Ring puckering of 1,3-dimethylenecyclobutane

Let x measure the puckering of the four-membered ring in 1,3-dimethylenecyclobutane (SMILES C=C1CC(=C)C1), as mass-weighted distance from planarity along a relaxed path, in units of 3.1 √u Å. In cm⁻¹, on the whole line,

H = −1.75 d²/dx² + V, V = −180.8x² + 283.7x⁴.

V was fitted to MP2/def2-TZVP energies for |x| ≤ 1.2 (rms error 2 cm⁻¹); the rounded numbers define H. Bound the lowest even and odd levels, E₀ and E₁, and their difference δ. All claims are about this model, not about experiment.

Bounds, including derived ones and any figure marked "at most", are rounded outwards (lower ones down, upper ones up). Widths, ratios and the percentage come from the printed numbers.

V has minima of −28.81 at x = ±0.564, with harmonic quantum 50.31. A tangent to V as a function of x² is an oscillator that lies under it:

V ≈ −30.15 + 4.1724x² + 283.7(x² − 0.326)².

Dropping the last term gives E₀ ≥ −27.5, from −30.15 + √(1.75·4.1724). That falls short of the best upper bound below by 93% of the zero-point energy, 18.67. The tangent at x² = 0.37 gives E₁ ≥ −17.5, from −38.84 + 3√(1.75·29.138).

Bazley and Fox keep part of what was dropped: R² ≥ RPR for any projector P. For that take

V = −408.528 + 500.08x² + 283.7(x² − 1.2)².

Its oscillator has states |n⟩ at −408.528 + 29.5828(2n + 1), and R = x² − 1.2 has ⟨n|R|n⟩ = 0.02958(2n + 1) − 1.2 and ⟨n + 2|R|n⟩ = 0.02958√((n + 1)(n + 2)). The rest of V is 283.7R². With P on the first N states of a given parity, only finitely many levels move. For N = 1, R|0⟩ = −1.17|0⟩ + 0.04183|2⟩, so the even block is

[9.69, −13.89; −13.89, −260.12],

with lowest eigenvalue at least −260.9; the first unmoved even level is −142.3. The smaller of the two bounds E₀, and is still below the tangent bound. Upper ends in the table are Ritz values in the same N + 1 states.

N | E₀ | E₁ | δ | width/final δ | time
1 | [−261, −1] | [−203, 8] | [−202, 269] | 70 | 10 ms
2 | [−145, −7] | [−87, −1] | [−80, 144] | 33 | 9 ms
4 | [−10.177, −10.131] | [−3.48, −3.36] | [6.65, 6.82] | 0.025 | 8 ms
6 | [−10.1379, −10.1365] | [−3.36771, −3.36751] | [6.7687, 6.7704] | 0.00025 | 10 ms
8 | [−10.136708, −10.136691] | [−3.3675441, −3.3675407] | [6.769146, 6.769168] | 3.3×10⁻⁶ | 10 ms

The two brackets separate at N = 4. At N = 2 the lower bound on E₀ is off by at most 140 and the upper one by at most 3.2. The last row also gives E₂ in [25.45305, 25.45326] and E₃ in [53.72448, 53.72467]. Since E₀ < V(0) = 0, the ground state of 1,3-dimethylenecyclobutane dips at planarity; the higher eigenvalues of the last row's matrices show that exactly 2 levels lie below the barrier. The splitting is 202.93 to 202.94 GHz. E₃ − E₂ is 4.2 times δ. The semiclassical estimate 50.31·exp(−0.326)/√(eπ) = 12.4, with the barrier integral at the harmonic level, is 1.83 times δ.

With the same V and other masses, and R chosen afresh for each:

change | kinetic coefficient | N | E₀ | δ | lower end/6.769146
D for H throughout | 1.34 | 8 | [−11.5276, −11.5275] | [4.3995, 4.3996] | 0.650
T for H throughout | 1.08 | 8 | [−12.6234, −12.6232] | [2.9686, 2.9688] | 0.439

Gaps and ratios use the printed bounds unless stated. Intermediate decimals and uncertified values are each rounded from full precision. The final bounds are the row N = 8, and the worked block is the row N = 1.